Two strictly correlated electrons in a Gaussian cloud with a super-Gaussian core

In continuous three-dimensional space, two electrons have a density ρ that is the sum of a part ∝ exp(−r³), holding 1.5, and a part ∝ exp(−r²/4), holding 0.5. Pairs at distance d repel with w = 1/d. V is the least mean repulsion of any plan, a joint distribution of the two positions with density ρ.

Bounds on the repulsion are rounded outwards (lower ones down, upper ones up). Gaps come from the printed numbers.

The distance is at most r₁ + r₂, with equality on opposite sides of the centre. Its mean is therefore at most ∫rρ ≈ 1.5·0.8930 + 0.5·2.257 = 2.468, and as w is falling and convex, V ≥ w(∫rρ) ≥ 0.405. Placing the second electron at −r₁ gives V ≤ ∫ρ/(4r) ≤ 0.579. Convexity also makes it best to match small radii with large ones, since swapping partners brings two distances closer together whenever one pair has both larger radii. With N(r) the mean number within r, the optimal plan has N(r₁) = t and N(r₂) = 2 − t, for t uniform in (0, 1). The two radii meet at r = 1.01.

To bound its energy, cut t into K equal slices. Since w is convex, a pair's mean repulsion in a slice is at least w at its mean distance (Jensen), and at most the chord of w there, drawn across all distances that the positions' ranges allow (w at the least, if they are unbounded). For K = 5, with the chords from unrounded radii:
t | inner radius | outer radius | mean distance | repulsion ≥ | ≤
0 to 0.2 | 0 to 0.517 | 2.43 to ∞ | 0.384 + 3.20 | 0.279 | 0.412
0.2 to 0.4 | 0.517 to 0.668 | 1.58 to 2.43 | 0.597 + 1.96 | 0.391 | 0.407
0.4 to 0.6 | 0.668 to 0.787 | 1.29 to 1.58 | 0.729 + 1.41 | 0.467 | 0.472
0.6 to 0.8 | 0.787 to 0.896 | 1.13 to 1.29 | 0.842 + 1.20 | 0.489 | 0.492
0.8 to 1 | 0.896 to 1.01 | 1.01 to 1.13 | 0.9509 + 1.066 | 0.495 | 0.498

Averaging over the slices, with the last upper bound standing for V in gap/V:
K | V ≥ | V ≤ | gap/V | time
1 | 0.405 | 0.994 | 138% | <0.01 s
2 | 0.417 | 0.609 | 45% | <0.01 s
5 | 0.4242 | 0.4562 | 7.5% | <0.01 s
20 | 0.4260 | 0.4291 | 0.73% | 0.03 s
100 | 0.426170 | 0.426463 | 0.069% | 0.2 s
500 | 0.426183 | 0.426218 | 0.0082% | 0.6 s

The dual certificate is the Kantorovich potential u, with u′(r) = w′(r + f), where f is the partner's radius, and u(∞) = 0. Then u(r₁) + u(r₂) − w(d) is greatest on the plan, where it equals 0.764, so V = ∫ρu − 0.764. Uncertified values:
r | N(r) | f | w(r + f) | u(r) | u(f)
0.19 | 0.011 | 4.41 | 0.217 | 0.757 | 0.224
0.32 | 0.050 | 3.54 | 0.259 | 0.750 | 0.273
0.47 | 0.153 | 2.69 | 0.316 | 0.738 | 0.342
0.6 | 0.301 | 1.93 | 0.395 | 0.722 | 0.437
0.7 | 0.451 | 1.475 | 0.460 | 0.703 | 0.521
0.79 | 0.605 | 1.28 | 0.483 | 0.683 | 0.564
0.87 | 0.751 | 1.162 | 0.492 | 0.664 | 0.592
0.95 | 0.899 | 1.066 | 0.496 | 0.644 | 0.616
1 | 0.989 | 1.013 | 0.497 | 0.632 | 0.629
1.2 | 1.299 | 0.8426 | 0.490 | 0.583 | 0.670
1.6 | 1.608 | 0.663 | 0.442 | 0.495 | 0.710
2.7 | 1.849 | 0.468 | 0.316 | 0.341 | 0.738